Sum-rule bounds on the Van Vleck susceptibility of trans-HCSH

HCSH is a chain H–C–S–H′ with dihedral angle τ (0° is cis), with z pointing from C to S and H in the yz plane on the +y side. It has C–H = 1.12 Å, C–S = 1.67 Å, S–H′ = 1.37 Å, ∠HCS = 102°, ∠H′SC = 101° and τ = 180°. Ĥ is the Coulomb Hamiltonian of 8 electrons (16 more are frozen) in 8 orbitals: 8a′² 9a′² 2a″² 10a′² of Hartree–Fock (RHF) in aug-cc-pVDZ, and the 4 virtual combinations spanning their coupled response to a magnetic field along y. Its rounded integrals define a finite-basis problem, not the continuum one. Energies are in Eh, with totals counted from E(RHF) = −436.466 Eh. The Fock levels are 8a′ −0.561 (61% on S), 9a′ −0.554 (42% on C), 2a″ −0.439 (84% on S), 10a′ −0.371 (73% on C), v₁ 0.081 (83% on C), v₂ 0.308, v₃ 0.372 and v₄ 0.663. Percentages are uncertified weights of orbitals on atoms and, below, of vectors in excitations i → a of the RHF determinant (only the largest are listed).

ψ is the lowest of 900 ¹A′ states (in Cs). An excited state n, at ω above it, has strength s = |⟨n|L_y|ψ⟩|², with the electrons' angular momentum taken about the centre of nuclear charge. Bound ξ_yy = ½Σs/ω in atomic units, from the sums m_k = Σsωᵏ, which are expectation values in ψ, and a sharp floor under ω. Bounds are rounded outwards. Widths are taken from the printed bounds; other table entries, intermediate steps and diagnostics use unrounded values.

L_y takes ψ into 864 excited ¹A″ states, as 22% 9a′ → v₁, 18% 10a′ → v₁ and 12% 9a′ → v₄. The lowest (94% 10a′ → v₁) has ω ≥ Δ = 0.121. Both ψ and Δ come from an untimed diagonalization, and are then verified. The sums are m₀ = 8.29813, m₁ = 4.20146, m₂ = 2.74911 and m₃ = 2.08042. Putting every ω at Δ gives Unsöld's ξ_yy ≤ ½m₀/Δ = 4.1491/0.121 ≈ 34.3. The mean is a₁ = m₁/m₀ = 0.50631, so by convexity ξ_yy ≥ 4.1491/0.50631 ≈ 8.19. With the variance b₁² = m₂/m₀ − a₁² ≈ 0.07494, the worst case is a 2×2 matrix with elements a₁, b₁ and a* that has one level at Δ. That needs a* = 0.121 + 0.07494/(0.50631 − 0.121) ≈ 0.3155, so ξ_yy ≤ 4.1491/(0.50631 − 0.07494/0.3155) ≈ 15.44. From m₃ the true element is a₂ ≈ 0.6009, and 4.1491/(0.50631 − 0.07494/0.6009) ≈ 10.8 is a lower bound again. In general the sums through m_2k fix k Lanczos steps, and ξ_yy = ½m₀/(a₁ − b₁²/(a₂ − b₂²/…)). As the derivatives of 1/ω alternate in sign, this is too low when cut off after a_k (Gauss), and too high when closed by the a* that puts a pole at Δ (Radau):
k | a_k | b_k | a* | ξ_yy ≥ | ≤ | width/middle
1 | 0.5063 | 0.2737 | 0.3155 | 8.19 | 15.44 | 61%
2 | 0.6009 | 0.3029 | 0.4425 | 10.8 | 13.2 | 20%
3 | 0.8421 | 0.5133 | 0.7803 | 11.72 | 12.68 | 7.9%
4 | 1.169 | 0.5700 | 0.9562 | 12.18 | 12.56 | 3.1%
5 | 1.432 | 0.7419 | 1.278 | 12.38 | 12.53 | 1.2%
6 | 1.775 | 0.8252 | 1.491 | 12.468 | 12.522 | 0.43%
7 | 2.179 | 0.9368 | 1.397 | 12.499 | 12.519 | 0.16%
8 | 2.201 | 1.007 | 1.382 | 12.5088 | 12.5167 | 0.063%
9 | 2.126 | 0.9799 | 1.411 | 12.5128 | 12.5161 | 0.026%

The 9 steps take 10 ms. At k = 2, Gauss puts the rounded strengths 4.855 at 0.276 and 3.443 at 0.831, and Radau 1.751 at 0.121, 4.730 at 0.478 and 1.817 at 0.950. The uncertified spectrum's main lines are 1.26 at 0.121 (94% 10a′ → v₁), 0.748 at 0.283 (49% 9a′ → v₁) and 1.41 at 0.320 (45% 9a′ → v₁). Radau's pole at Δ gives 55% of its bound, and the real level 42% of ξ_yy. The upper side has 27% of the unrounded slack.

For comparison, coupled Hartree–Fock with all electrons and all of aug-cc-pVDZ gives ξ_yy = 17.5 (uncertified).

Changing C–S from 1.67 Å, with new orbitals:
C–S | Δ | m₀ | a₁ | b₁ | ξ_yy at k = 1 | at k = 9
2.00 Å | 0.104 | 9.102 | 0.5094 | 0.286 | [8.93, 18.83] | [15.4906, 15.5005]
2.30 Å | 0.086 | 9.704 | 0.5148 | 0.297 | [9.42, 22.87] | [19.199, 19.223]
2.70 Å | 0.050 | 11.32 | 0.5325 | 0.307 | [10.6, 38.1] | [30.74, 31.02]

So ξ_yy rises at each step from 1.67 Å to 2.70 Å.